From DQ towards DQG, one inequality at a time: triplet ozone (O₃) with O1–O2 at 2.5 Å, (6e, 6o)

The model geometry, chosen for the triplet, is C2v, with these bond lengths in Å: O1–O2, O2–O3 1.27. Angle: O1–O2–O3 131°. From there O1–O2 is set to 2.5 Å, the pieces moving rigidly. H is the Coulomb Hamiltonian of 6 electrons in the 6 natural orbitals of a ³A″ CASSCF/def2-SVP solution, with 9 inner orbitals (7 a′, 2 a″) kept full. This finite model is defined by its integrals in double precision, and its lower bounds say nothing about the continuum.

Orbitals (Cs labels; main atomic weights):
1 (a′): σ(O2–O3); O2/O3 2p 98%
2 (a′): σ(O1–O2); O1 2p 50%, O2 2p 39%
3 (a″): π*(O2–O3); O3 2p 80%, O2 2p 20%
4 (a′): O1 2p
5 (a′): σ*(O1–O2); O1 2p 50%, O2 2p 40%
6 (a′): σ*(O2–O3); O2/O3 2p 77%, O2/O3 2s 18%

The determinant Φ with occupations |221100⟩ and unpaired spins up lies at −223.9139 hartree. E is H's lowest triplet eigenvalue, in millihartree (mEh) from there, and −E will be called the correlation energy. Starting from the DQ lower bound, how much does each short violated inequality of type G buy?

Energy bounds are rounded outwards (lower ones down, upper ones up). The gaps and percentages that follow come from the printed numbers.

⟨H⟩ is linear in the one- and two-electron density matrices (the moments), so its minimum under conditions that every state obeys is a lower bound, here certified in interval arithmetic. The minimizing moments are called the optimum. With annihilators a, occupations n = a†a and their total N, ⟨B†B⟩ ≥ 0 for any linear combination B of monomials aa (D), a†a† (Q) or a†a (G). With S_z = S = 1, the sum rules are ⟨X(N↑ − 4)⟩ = ⟨X(N↓ − 2)⟩ = ⟨XS₊⟩ = 0 for X = 1 or a†a.

Full CI (99 ³A″ functions) gives a state Ψ with the leading weights |211110⟩ 0.447, |221100⟩ 0.317, |201120⟩ 0.219, |011112⟩ 0.0073, |021102⟩ 0.0052, |001122⟩ 0.0036 and occupations 1.967, 1.100, 1.000, 1.000, 0.900, 0.033. With such a weight, Φ may lie well above the Hartree–Fock determinant, which would make relative gaps look smaller. Ψ proves E ≤ −288.679 and is numerically exact, so a lower bound's gap to that is its own slack. DQ gives E ≥ −965.6, a gap of 234% of the correlation energy, and DQG gives E ≥ −290.551 (0.65%, in 0.6 s). Each step below finds a few monomials that expose a violation in the last optimum, imposes the condition on all their combinations (a small block of its matrix), and minimizes again. Progress is given as a share of the way from DQ to DQG. Moments are uncertified, and those of the DQ optimum include the occupations 1.451, 1.023, 1.000, 1.000, 0.977, 0.550.

Step 1. The optimum violates G on orbitals 2 [σ(O1–O2)], 4 [O1 2p] and 5 [σ*(O1–O2)]. Take B₁ = a†₄↑a₂↓ and B₂ = a†₄↑a₅↓.
rounded mean of | Ψ | DQ
B₁†B₁ = n₂↓(1−n₄↑) = n₂↓ − n₂↓n₄↑ | 0.000 | 0.159
B₂†B₂ = (1−n₄↑)n₅↓ = n₅↓ − n₄↑n₅↓ | 0.000 | 0.140
B₁†B₂ = (1 − n₄↑)a†₂↓a₅↓ | 0.000 | 0.350
In the last column the cross term's size exceeds the Cauchy–Schwarz limit √(0.159×0.140) = 0.149. For B = B₁ − B₂, ⟨B†B⟩ = 0.159 + 0.140 − 2×0.350 = −0.401, against 0.000 in Ψ. Then E ≥ −964.7, up by 0.9, and 0.1% of the way.

Step 2. The optimum violates G on orbitals 2 [σ(O1–O2)], 4 [O1 2p] and 5 [σ*(O1–O2)]. Take B₁ = a†₅↑a₄↓ and B₂ = a†₂↑a₄↓.
rounded mean of | Ψ | after step 1
B₁†B₁ = n₄↓(1−n₅↑) = n₄↓ − n₄↓n₅↑ | 0.000 | 0.171
B₂†B₂ = (1−n₂↑)n₄↓ = n₄↓ − n₂↑n₄↓ | 0.000 | 0.158
B₁†B₂ = −n₄↓a†₂↑a₅↑ | 0.000 | 0.335
In the last column the cross term's size exceeds the Cauchy–Schwarz limit √(0.171×0.158) = 0.164. For B = B₁ − B₂, ⟨B†B⟩ = 0.171 + 0.158 − 2×0.335 = −0.341, against 0.000 in Ψ. Then E ≥ −964.1, up by 0.6, and 0.2% of the way.

Step 3. The optimum violates G on orbitals 4 [O1 2p] and 6 [σ*(O2–O3)]. For B = a†₄↓a₆↑, B†B = (1−n₄↓)n₆↑ = n₆↑ − n₄↓n₆↑ has the mean 0.013 in Ψ, but −0.216 in that optimum. Then E ≥ −964.0, up by 0.1, and 0.2% of the way.

Step 4. The optimum violates G on orbitals 1 [σ(O2–O3)] and 4 [O1 2p]. For B = a†₁↓a₄↑, B†B = (1−n₁↓)n₄↑ = n₄↑ − n₁↓n₄↑ has the mean 0.013 in Ψ, but −0.103 in that optimum. Then E ≥ −964.0, with no visible gain.

Step 5. The optimum violates G on orbitals 3 [π*(O2–O3)], 4 [O1 2p] and 5 [σ*(O1–O2)]. Take B₁ = a†₅↑a₃↓ and B₂ = a†₄↑a₃↓.
rounded mean of | Ψ | after step 4
B₁†B₁ = n₃↓(1−n₅↑) = n₃↓ − n₃↓n₅↑ | 0.000 | 0.009
B₂†B₂ = n₃↓(1−n₄↑) = n₃↓ − n₃↓n₄↑ | 0.000 | −0.004
B₁†B₂ = −n₃↓a†₄↑a₅↑ | 0.000 | 0.109
The last column's −0.004 for B₂ is already impossible, and the cross term makes it worse. For B = B₁ − B₂, ⟨B†B⟩ = 0.009 − 0.004 − 2×0.109 = −0.213, against 0.000 in Ψ. Then E ≥ −963.9, up by 0.1, and 0.3% of the way.

Step 6. The optimum violates G on orbitals 1 [σ(O2–O3)], 4 [O1 2p], 5 [σ*(O1–O2)] and 6 [σ*(O2–O3)]. Take B₁ = a†₄↑a₁↓ and B₂ = a†₅↑a₆↓.
rounded mean of | Ψ | after step 5
B₁†B₁ = n₁↓(1−n₄↑) = n₁↓ − n₁↓n₄↑ | 0.233 | 0.008
B₂†B₂ = (1−n₅↑)n₆↓ = n₆↓ − n₅↑n₆↓ | 0.005 | 0.000
B₁†B₂ = a†₁↓a₄↑a†₅↑a₆↓ = a†₁↓a†₅↑a₆↓a₄↑ | 0.000 | −0.112
In the last column B₂ has a mean square of about zero, which by Cauchy–Schwarz leaves no room for such a cross term. For B = B₁ + B₂, ⟨B†B⟩ = 0.008 + 0.000 − 2×0.112 = −0.216, against 0.238 in Ψ. Then E ≥ −963.7, up by 0.2, and 0.3% of the way.

Step 7. The optimum violates G on orbitals 1 [σ(O2–O3)], 4 [O1 2p] and 6 [σ*(O2–O3)]. Take B₁ = a†₁↑a₄↓ and B₂ = a†₆↑a₄↓.
rounded mean of | Ψ | after step 6
B₁†B₁ = (1−n₁↑)n₄↓ = n₄↓ − n₁↑n₄↓ | 0.004 | 0.008
B₂†B₂ = n₄↓(1−n₆↑) = n₄↓ − n₄↓n₆↑ | 0.233 | 0.008
B₁†B₂ = −n₄↓a†₆↑a₁↑ | 0.000 | −0.096
In the last column the cross term's size exceeds the Cauchy–Schwarz limit √(0.008×0.008) = 0.008. For B = B₁ + B₂, ⟨B†B⟩ = 0.008 + 0.008 − 2×0.096 = −0.176, against 0.237 in Ψ. Then E ≥ −963.5, up by 0.2, and 0.3% of the way.

Step 8. The optimum violates G on orbitals 1 [σ(O2–O3)], 2 [σ(O1–O2)], 4 [O1 2p] and 6 [σ*(O2–O3)]. Take B₁ = a†₆↑a₄↓ and B₂ = a†₁↑a₂↓.
rounded mean of | Ψ | after step 7
B₁†B₁ = n₄↓(1−n₆↑) = n₄↓ − n₄↓n₆↑ | 0.233 | 0.007
B₂†B₂ = (1−n₁↑)n₂↓ = n₂↓ − n₁↑n₂↓ | 0.005 | −0.002
B₁†B₂ = a†₄↓a₆↑a†₁↑a₂↓ = a†₁↑a†₄↓a₆↑a₂↓ | 0.000 | −0.090
The last column's −0.002 for B₂ is already impossible, and the cross term makes it worse. For B = B₁ + B₂, ⟨B†B⟩ = 0.007 − 0.002 − 2×0.090 = −0.175, against 0.238 in Ψ. Then E ≥ −963.3, up by 0.2, and 0.3% of the way.

Step 9. The optimum violates G on orbitals 2 [σ(O1–O2)], 3 [π*(O2–O3)] and 4 [O1 2p]. Take B₁ = a†₃↑a₂↓ and B₂ = a†₃↑a₄↓.
rounded mean of | Ψ | after step 8
B₁†B₁ = n₂↓(1−n₃↑) = n₂↓ − n₂↓n₃↑ | 0.000 | 0.022
B₂†B₂ = (1−n₃↑)n₄↓ = n₄↓ − n₃↑n₄↓ | 0.000 | −0.011
B₁†B₂ = (1 − n₃↑)a†₂↓a₄↓ | 0.000 | 0.185
The last column's −0.011 for B₂ is already impossible, and the cross term makes it worse. For B = B₁ − B₂, ⟨B†B⟩ = 0.022 − 0.011 − 2×0.185 = −0.359, against 0.000 in Ψ. Then E ≥ −963.1, up by 0.2, and 0.4% of the way.

Step 10. The optimum violates G on orbitals 1 [σ(O2–O3)], 4 [O1 2p], 5 [σ*(O1–O2)] and 6 [σ*(O2–O3)]. Take B₁ = a†₆↑a₅↓ and B₂ = a†₁↑a₄↓.
rounded mean of | Ψ | after step 9
B₁†B₁ = n₅↓(1−n₆↑) = n₅↓ − n₅↓n₆↑ | 0.219 | 0.108
B₂†B₂ = (1−n₁↑)n₄↓ = n₄↓ − n₁↑n₄↓ | 0.004 | 0.000
B₁†B₂ = a†₅↓a₆↑a†₁↑a₄↓ = a†₁↑a†₅↓a₆↑a₄↓ | 0.000 | −0.130
In the last column B₂ has a mean square of about zero, which by Cauchy–Schwarz leaves no room for such a cross term. For B = B₁ + B₂, ⟨B†B⟩ = 0.108 + 0.000 − 2×0.130 = −0.152, against 0.223 in Ψ. Then E ≥ −962.9, up by 0.2, and 0.4% of the way.

Some later steps, taken in the same way:
step | type | the block's lowest eigenvalue | E ≥ | of the way | gap over −E
15 | G | −0.081 | −891.3 | 11% | 209%
20 | G | −0.092 | −875.7 | 13% | 203%
30 | G | −0.060 | −827.0 | 21% | 186%
40 | G | −0.031 | −824.5 | 21% | 186%

At step 10, withdrawing the block of step 1, 2, 3, 4, 5, 6, 7, 8, 9 or 10 would cost 0.5, 0.8, 0.1, under 0.1, 0.1, 0.2, 0.4, 0.2, 0.3 or 0.2 mEh. After step 40, the whole matrix still has an eigenvalue of −0.69 in G.